Width of the first band of the optical superlattice −12 cos 4x + 12 cos 6x

An atom on the infinite line has H = −d²/dx² + V with V = −12 cos 4x + 12 cos 6x, of period π, in recoil units. Bound the width of band 1, counting the lowest as 1.

Bounds are rounded outwards (lower ones down, upper ones up). Percentages, and bounds on the width for this V, come from the printed numbers.

V is even, so by Floquet theory gap n lies between the levels aₙ and bₙ that grow out of cos nx and sin nx. Band 1 runs from a₀ to min(a₁, b₁), and bounding all three as below shows that these are a₀ and b₁. Adding the amplitudes gives V ≥ v = −24.

a₀ is the lowest level among 1, cos 2x, cos 4x, …, where
V × 1 = −12 cos 4x + 12 cos 6x
V cos 2x = −6 cos 2x + 6 cos 4x − 6 cos 6x + 6 cos 8x
V cos 4x = −6 + 6 cos 2x − 6 cos 8x + 6 cos 10x
V cos 6x = 6 − 6 cos 2x − 6 cos 10x + 6 cos 12x
V cos 8x = 6 cos 2x − 6 cos 4x − 6 cos 12x + 6 cos 14x
Twice the mean of f(H − E)g, for f and g up to cos 8x, is the matrix

  [−2E, 0, −12, 12, 0]
  [0, −2 − E, 6, −6, 6]
  [−12, 6, 16 − E, 0, −6]
  [12, −6, 0, 36 − E, 0]
  [0, 6, −6, 0, 64 − E]

At E = −8.33 its pivots in Gaussian elimination (exact in sign) are 16.7, 6.33, 10.0, 9.46 and −0.225. As one is negative, min–max gives a₀ < −8.33. On the omitted waves H − E ≥ q² + v − E, where q ≥ 10 is the wave number. So the Schur complement is at least the matrix minus Σ uuᵀ/(q² + v − E), with u each wave's column of couplings. For the lower bound take E = −8.52:

omitted | u | denominator
cos 10x | (0, 0, 6, −6, 0) | 100 − 24 + 8.52 = 84.52
cos 12x | (0, 0, 0, 6, −6) | 144 − 24 + 8.52 = 128.52
cos 14x | (0, 0, 0, 0, 6) | 196 − 24 + 8.52 = 180.52

The entries that change are
(3, 3): 24.52 − 36/84.52 ≈ 24.09407
(3, 4): 0 + 36/84.52 ≈ 0.42593
(4, 4): 44.52 − 36/84.52 − 36/128.52 ≈ 43.81395
(4, 5): 0 + 36/128.52 ≈ 0.28011
(5, 5): 72.52 − 36/128.52 − 36/180.52 ≈ 72.04046

The pivots become 17.0, 6.52, 10.1, 9.36 and 0.800. As none is negative, a₀ ≥ −8.52.

b₁ is the lowest level among sin x, sin 3x, sin 5x, …, where
V sin x = 6 sin 3x − 12 sin 5x + 6 sin 7x
V sin 3x = 6 sin x − 6 sin 3x − 6 sin 7x + 6 sin 9x
V sin 5x = −12 sin x − 6 sin 9x + 6 sin 11x
V sin 7x = 6 sin x − 6 sin 3x − 6 sin 11x + 6 sin 13x
V sin 9x = 6 sin 3x − 6 sin 5x − 6 sin 13x + 6 sin 15x
Up to sin 9x the matrix is

  [1 − E, 6, −12, 6, 0]
  [6, 3 − E, 0, −6, 6]
  [−12, 0, 25 − E, 0, −6]
  [6, −6, 0, 49 − E, 0]
  [0, 6, −6, 0, 81 − E]

At E = −8.41 its pivots are 9.41, 7.58, 10.4, 11.2 and −0.362. As one is negative, b₁ < −8.41. For the lower bound take E = −8.49:

omitted | u | denominator
sin 11x | (0, 0, 6, −6, 0) | 121 − 24 + 8.49 = 105.49
sin 13x | (0, 0, 0, 6, −6) | 169 − 24 + 8.49 = 153.49
sin 15x | (0, 0, 0, 0, 6) | 225 − 24 + 8.49 = 209.49

The entries that change are
(3, 3): 33.49 − 36/105.49 ≈ 33.1487
(3, 4): 0 + 36/105.49 ≈ 0.3413
(4, 4): 57.49 − 36/105.49 − 36/153.49 ≈ 56.9142
(4, 5): 0 + 36/153.49 ≈ 0.2345
(5, 5): 89.49 − 36/153.49 − 36/209.49 ≈ 89.0836

The pivots become 9.49, 7.70, 10.5, 11.2 and 1.78. As none is negative, b₁ ≥ −8.49.

So −0.16 ≤ b₁ − a₀ ≤ 0.11, which gives no useful lower bound on the width. With other numbers of waves in each sector:

waves | a₀ | b₁ | uncertainty/width | time
1 | [−21, 1] | [−19, 2] | 9.6×10⁵% | 3 ms
2 | [−17, −1] | [−13.3, −4.0] | 5.7×10⁵% | 2 ms
3 | [−10.6, −5.8] | [−9.3, −7.0] | 1.6×10⁵% | 3 ms
4 | [−8.78, −7.80] | [−8.58, −8.15] | 3.2×10⁴% | 3 ms
5 | [−8.52, −8.33] | [−8.485, −8.411] | 5917% | 2 ms
6 | [−8.481, −8.452] | [−8.4730, −8.4631] | 872% | 2 ms
7 | [−8.4766, −8.4732] | [−8.4719, −8.4707] | 103% | 3 ms
8 | [−8.47620, −8.47585] | [−8.47172, −8.47161] | 10% | 2 ms
9 | [−8.476170, −8.476140] | [−8.4717064, −8.4716982] | 0.86% | 2 ms
10 | [−8.4761676, −8.4761654] | [−8.47170590, −8.47170533] | 0.062% | 2 ms
11 | [−8.47616743, −8.47616728] | [−8.47170587, −8.47170583] | 0.0043% | 5 ms

The width therefore lies in [0.00446141, 0.00446160], about 0.45% of the free value 1 − 0. Against b₁ ≈ −8.47171, the upper bound from five waves, −8.41106, is 0.06065 too high and the lower one, −8.48450, is 0.01279 too low. Using the smallest denominator throughout would leave it 0.01736 too low. Aronszajn's projection of V − v on the same waves leaves it 0.00731 too low.

A band's Wannier function is centred on x = 0 if its two edges have the same parity, and on π/2 otherwise (Kohn, Zak). Certified with up to 24 waves, and rounded outwards:

band | bottom | top | centre
1 | a₀ ≥ −8.4762 | b₁ ≤ −8.4717 | π/2
2 | a₁ ≥ −1.5329 | a₂ ≤ −1.4733 | 0
3 | b₂ ≥ 5.2824 | b₃ ≤ 5.5701 | 0

Changing one amplitude:

amplitude of cos 6x | width of band 1
−12 | [0.00446, 0.00447]
0 | [0.376, 0.377]
6 | [0.0200, 0.0201]
12 | [0.00446, 0.00447]
24 | [0.000418, 0.000419]
36 | [0.000054, 0.000055]